Frustrating spins 1 on a triply bridged pair of tetrahedra

All 8 sites have spin s = 1. H = Σ J Sᵢ·Sⱼ over 15 bonds:
J = 4 on 1–2, 1–3, 1–4, 5–8, 6–8, 7–8
J = −1 on 2–7, 3–6, 4–5
J = x on 2–3, 2–4, 3–4, 5–6, 5–7, 6–7
As x rises from 0, bound the first point x* at which the ground state's total spin changes.

Bounds are rounded outwards (lower ones down, upper ones up), and the intercepts and slopes of the states' lines are rounded up. Percentages come from the printed bounds.

Write H = A + xB. For x ≤ 0, Lieb–Mattis applies to the sublattices {1,8} and {2…7}, of spins 2×1 = 2 and 6×1 = 6, so S = 4. Let E be the lowest energy with S = 4, and F that of the other 8 sectors. Certified diagonalization (<0.1 s) gives, at x = 0:
S | multiplets | energy ≥ | slope ⟨B⟩ ≤
0 | 91 | −28.818 | 5.666
1 | 232 | −29.362 | 5.728
2 | 280 | −30.460 | 5.828
3 | 238 | −32.124 | 5.993
4 | 154 | −34.462 | 6.000
5 | 76 | −22.788 | 6.000
6 | 28 | −10.598 | 6.000
7 | 7 | 4.999 | 6.001
The one sector left out has energy ≥ 20.999.

Split B into solvable pieces, with S(…) summing spins:
  0.5 S(2,3,4)² ≥ 0; likewise S(5,6,7)²
Subtract the squares' s(s+1) terms, 3×2 = 6. So B ≥ −6. By Weyl, F ≥ −32.124 − 6x while E's state at x = 0 gives E ≤ −34.461 + 6x, so x* ≥ 2.337/12 ≥ 0.194.

E and F are concave, so they lie above their chords and below their states' lines ⟨A⟩ + x⟨B⟩. The spin holds while one of E's lines is under F's chords, and has changed once one of F's lines is under E's chords. A coarse scan first finds the spin changed at x = 1.5, so start there.
x = 1.5: E ≥ −25.462 with line −34.461 + 6x, and F ≥ −25.832 (S = 3) with line −30.329 + 2.999x.
  −34.461 + 6x minus F's chord is −2.337 at 0 and 0.371 at 1.5, so x* ≥ 1.5×2.337/2.708 ≥ 1.294.
  −30.329 + 2.999x minus E's chord is 4.133 at 0 and −0.3685 at 1.5, so x* ≤ 1.5×4.133/4.5015 ≤ 1.378.
x = 1.35: E ≥ −26.362 with line −34.461 + 6x, and F ≥ −26.282 (S = 3) with line −30.33 + 2.999x.
  [0, 1.35] is safe: at worst, at 1.35, −26.361 < −26.282.
  −34.461 + 6x minus F's chord is −0.079 at 1.35 and 0.371 at 1.5, so x* ≥ 1.35 + 0.15×0.079/0.45 ≥ 1.3763.
  −30.33 + 2.999x minus E's chord is 0.08065 at 1.35 and −0.3695 at 1.5, so x* ≤ 1.35 + 0.15×0.08065/0.45015 ≤ 1.3769.

So 1.3763 ≤ x* ≤ 1.3769. The width is 0.044% of the lower end, and Weyl's bound reached 14% of that end. To first order in x, S = 0 would cross at (−28.818 + 34.462)/(6 − 5.666) ≈ 16.9. Classical spins start to cant near 1.33. Further diagonalization finds a ground state with S = 3 at x = 1.38 and 1.5; S = 2 at x = 2; S = 0 at x = 3, 5 and 10.